Zero-point energy of FAlCl with the exact kinetic energy

In FAlCl, let ρ₁ and ρ₂ be the vectors from the central Al to F and Cl, in units of 1.654 and 2.114 Å, and θ the angle between them. Put uᵢ = 1/|ρᵢ|, zᵢ = 1 − uᵢ and d = cos θ + 0.49. With the commonest isotopes and the centre of mass removed, in cm⁻¹,

H = −0.3243∇₁² − 0.1079∇₂² − (0.4779∇₁ + 0.3739∇₂)² + V₁ + V₂ + (0.3243u₁² + 0.1079u₂²)(34200d² + 2000d³) + W,
V₁ = 301000z₁² − 328000z₁³ + 8000000z₁⁶,
V₂ = 256000z₂² − 338000z₂³ + 10000000z₂⁶,
W = 18000z₁z₂ − 3000z₁u₁d − 2200z₂u₂d.

The potential was fitted to B3LYP/def2-TZVPP gradients near equilibrium, except for the sixth powers, which were added to keep each Vᵢ above most of its quadratic term. The rounded numbers define H. Bound the lowest of its levels E₀ ≤ E₁ ≤ … with zero angular momentum. All claims are about this model, not about experiment.

Bounds, including any figure marked "at least", are rounded outwards (lower ones down, upper ones up), and the coefficients of inequalities in the safe direction. Gaps and percentages come from the printed bounds.

Three steps lead to a solvable operator below H. The term with the sum of gradients is the central Al atom's kinetic energy, which is nonnegative and is dropped. By Sturm's theorem V₁ ≥ 247000z₁² and V₂ ≥ 204000z₂². And completing squares, 18000z₁z₂ ≥ −7170z₁² − 11300z₂², −3000z₁u₁d ≥ −2480z₁² − 2800·0.3243u₁²d² and −2200z₂u₂d ≥ −4010z₂² − 2800·0.1079u₂²d².

At zero angular momentum ψ depends only on the lengths ρᵢ and on c = cos θ, and on ρ₁ρ₂ψ each −∇ᵢ² acts as −∂²/∂ρᵢ² + uᵢ²L², with L² = −∂_c(1 − c²)∂_c. What is left therefore separates, since both bonds see the same angular operator L² + 31400d² + 2000d³. Its lowest levels λ are at least 153.46, 460.31 and 765.04, as found in Legendre polynomials with the potential among high degrees replaced by its minimum.

Each bond is then a Kratzer problem k(−∂²/∂ρ² + λu²) + Dz², with levels D(1 − g/n²) for g = D/k and n = v + ½ + √(g + λ + ¼), v = 0, 1, …. For Al–F, k = 0.3243 and D = 247000 − 7170 − 2480 = 237350, so g ≈ 731884 and the lowest has n − √g ≈ 0.589831 and an energy of at least 326.94. For Al–Cl, k = 0.1079 and D = 204000 − 11300 − 4010 = 188690, so g ≈ 1748750 and the lowest has n − √g ≈ 0.558116 and an energy of at least 159.17. Adding the two bonds' energies at the same λ, for quanta (v₁, v₂, angular), gives E₀ ≥ 486.11 from (0, 0, 0), E₁ ≥ 618.43 from (0, 0, 1), E₂ ≥ 749.73 from (0, 0, 2) and E₃ ≥ 770.8 from (0, 1, 0) (200 ms).

That bound on E₀ is 261 under the best upper bound below, or 35% of E₀. In the best trial state below (uncertified), the central atom's kinetic energy accounts for 165 of it, the lowered stretching curves for 60 and the cross terms for 16; the other 20 is gained by relaxing the state.

Temple's inequality needs a bound on E₁ above E₀ ≈ 747.5, and 618.43 is below it. Call the separable operator H₀. The levels of H₀ + t(H − H₀) rise with t, so a lower bound at one t holds at all larger t, and for H. If at some t a level's Ritz value is under the known bound on the next, Lehmann's method bounds that level and all lower ones from below. Starting from the separable state (0, 0, 3), with 520 functions (30 s):

t | known | Ritz value of the level beneath, at this t | new bounds
0.2 | E₄ ≥ 880.01 | 872.8 | E₃ ≥ 872.7
0.26 | E₃ ≥ 872.7 | 861.0 | E₂ ≥ 860.9
0.72 | E₂ ≥ 860.9 | 852.6 | E₁ ≥ 852.5

Now take ρ₁^739 exp(−738ρ₁) ρ₂^1018.1 exp(−1017ρ₂) (1 − cos θ)^80(1 + cos θ)^27 times a polynomial in ρ₁, ρ₂ and cos θ. All integrals are rational multiples of its norm (4.3 s). The Ritz energy ε is an upper bound, and with E₁ ≥ 852.5 and the variance σ², Temple's lower bound is ε − σ²/(852.5 − ε), provided that the denominator is positive.

degree | functions | ε | σ² | Temple's bound | gap/E₀
0 | 1 | 762.0 | 13210 | 616.0 | 20%
2 | 10 | 749 | 1339 | 735 | 1.9%
4 | 35 | 747.6 | 113.5 | 746.4 | 0.16%
6 | 84 | 747.495 | 7.333 | 747.424 | 0.0095%
8 | 165 | 747.4918 | 0.5189 | 747.4868 | 0.00067%
10 | 286 | 747.49158 | 0.05288 | 747.49106 | 7.0×10⁻⁵%

So 747.49106 ≤ E₀ ≤ 747.49158 for FAlCl. The harmonic frequencies of this H are 823.57, 490.78 and 186.16, and half their sum, 750.255, is too high by at least 2.7. The best state has ⟨z₁⟩ = 0.00261, ⟨z₂⟩ = 0.00194 and ⟨d⟩ = −0.0016, uncertified.

Gaps and ratios use the printed bounds unless stated. Intermediate decimals and uncertified values are each rounded from full precision, but the half sum and the gain from relaxing use the printed ones. The final lower bound is the row of degree 10.